Free energy of the Ising model with four-spin terms on the square lattice

The infinite square lattice has a site at each integer (x,y). Bonds join sites that differ by (1,0) or (0,1). Each site has a spin + or −, and δᵢⱼ is 1 for equal spins and 0 otherwise. Likewise tᵢⱼₖₗ = 1 marks four spins whose product is +. The Boltzmann weight has a factor 2^δᵢⱼ for each bond and (2/3)^(tᵢⱼₖₗ) for each set of four sites that form a ring of bonds. Z sums these weights on a box of N sites with free boundaries. Bound p = lim (ln Z)/N, which is −βf per site.

Bounds are rounded outwards (lower ones down, upper ones up). Gaps and percentages come from the printed numbers.

Give the states +, − independent probabilities (7/9, 2/9) on every site. By Gibbs–Bogoliubov, p is at least any state's entropy plus its mean log weight, here 0.5297 + (106/81) ln 2 + 0.5476 ln(2/3), so p ≥ 1.2147.

Order the sites by y, then x, and write the weight as a product of one factor W per site, which depends on that site and on a few earlier ones, its shield. Summing over the last site turns its W into a number R(shield), and so on backwards, so each site multiplies Z by between min R and max R. Moving a positive factor from some sites in one W to their translates in another leaves p unchanged, and can make R more even. Site 0 is the origin, and its shield is the first k of 1, 2, … = (−1,0), (0,−1), (−1,−1), (1,−1), (2,−1), (3,−1), (−2,0), (4,−1), (−3,0), (5,−1), (−4,0), (6,−1), (−5,0). Shield states are listed up to reversing all spins.

With nothing moved, only the sites that interact with site 0 matter.
W = 2^(δ₀₁ + δ₀₂) · (2/3)^(t₀₁₂₃), so R(+++) = 8/3 + 1 = 11/3, R(++−) = 4 + 2/3 = 14/3, R(+−+) = R(+−−) = 2 + 4/3 = 10/3.
Hence 10/3 ≤ e^p ≤ 14/3, and 1.203 ≤ p ≤ 1.541.

At k = 3, move factors from 1,3 to 0,2 and 2,3 to 0,1.
W = 2^(δ₀₁ + δ₀₂) · (2/3)^(t₀₁₂₃) · (8/9)^(δ₀₁ + δ₀₂ − δ₁₃ − δ₂₃), so R(+++) = 8/3 + 81/64 = 755/192, R(++−) = 256/81 + 2/3 = 310/81, R(+−+) = R(+−−) = 2 + 4/3 = 10/3.
Hence 10/3 ≤ e^p ≤ 755/192, and 1.203 ≤ p ≤ 1.370.

At k = 4, move factors from 1,2 to 0,4; 1,3 to 0,2; 2,3 to 0,1 and 2,4 to 1,0.
W = 2^(δ₀₁ + δ₀₂) · (2/3)^(t₀₁₂₃) · (39/34)^(δ₀₄ − δ₁₂) · (15/17)^(δ₀₂ − δ₁₃) · (26/29)^(δ₀₁ − δ₂₃) · (33/32)^(δ₀₁ − δ₂₄), so R(++++) = 3.735, R(+++−) = 3.662, R(++−+) = 3.728, R(++−−) = 2.844828 + 0.666667 ≈ 3.511, R(+−++) = 2.404 + 1.333 = 3.737, R(+−+−) = 3.515, R(+−−+) = 3.546, R(+−−−) = 3.523.
Hence, rounding outwards, 3.511 ≤ e^p ≤ 3.738, and 1.255 ≤ p ≤ 1.319.

At k = 5, move factors from 1,2 to 0,4; 1,3 to 0,2; 1,4 to 0,5; 2,3 to 0,1 and 2,4 to 1,0.
W = 2^(δ₀₁ + δ₀₂) · (2/3)^(t₀₁₂₃) · (20/17)^(δ₀₄ − δ₁₂) · (26/29)^(δ₀₂ − δ₁₃) · (23/22)^(δ₀₅ − δ₁₄) · (17/19)^(δ₀₁ − δ₂₃) · (22/21)^(δ₀₁ − δ₂₄), so R(+++++) = 3.634, R(++++−) = 3.562, R(+++−+) = 3.729, R(+++−−) = 3.678, R(++−++) = 3.726, R(++−+−) = 3.610, R(++−−+) = 3.654, R(++−−−) = 2.857 + 0.697 = 3.554, R(+−+++) = 2.460 + 1.275 = 3.735, R(+−++−) = 3.686, R(+−+−+) = 3.584, R(+−+−−) = 3.561, R(+−−++) = 3.560, R(+−−+−) = 3.576, R(+−−−+) = 3.644, R(+−−−−) = 3.686.
Hence, rounding outwards, 3.554 ≤ e^p ≤ 3.736, and 1.268 ≤ p ≤ 1.319.

Next, arbitrary moved factors are optimized for each side separately, the lower one by a local search. The upper bound is then the Markov entropy decomposition, which replaces the entropy per site by that of a site given its shield. Gaps are relative to Δ = p − 1.1836, the gain over uniformly random states, which is 0.107 at the midpoint of the best bounds.
k | shield states | p ≥ | p ≤ | gap/Δ | time
3 | 4 | 1.245 | 1.362 | 109% | 0.1 s
4 | 8 | 1.270 | 1.309 | 36% | 0.2 s
5 | 16 | 1.284 | 1.298 | 13% | 0.2 s
6 | 32 | 1.285 | 1.297 | 11% | 0.2 s
7 | 64 | 1.2890 | 1.2930 | 3.7% | 0.2 s
9 | 256 | 1.2904 | 1.2917 | 1.2% | 0.5 s
11 | 1,024 | 1.29084 | 1.29125 | 0.38% | 4 s
13 | 4,096 | 1.29097 | 1.29112 | 0.14% | 16 s

Adding (1,−1) at k = 4 divides the gap by 3.0, while adding (3,−1) at k = 6 removes 14% of it. At k = 9, the upper bound is 1.541 with nothing moved, no better with one-site factors, 1.3018 with pairs, no better with triples, 1.2919 with four-site factors and 1.2917 with all.

The local distribution that attains the k = 13 upper bound has, uncertified, ⟨δᵢⱼ⟩ = 0.637 and ⟨tᵢⱼₖₗ⟩ = 0.492, against 0.654 and 0.548 in the product state. With the weight (2/3)^(tᵢⱼₖₗ) changed to w^(tᵢⱼₖₗ), w = 40/63 gives p ≤ 1.26754 and w = 7/10 gives p ≤ 1.31551. As p is convex in ln w, with slope ⟨tᵢⱼₖₗ⟩, chords to p ≥ 1.29097 prove 0.480 ≤ ⟨tᵢⱼₖₗ⟩ ≤ 0.503, averaged over rings.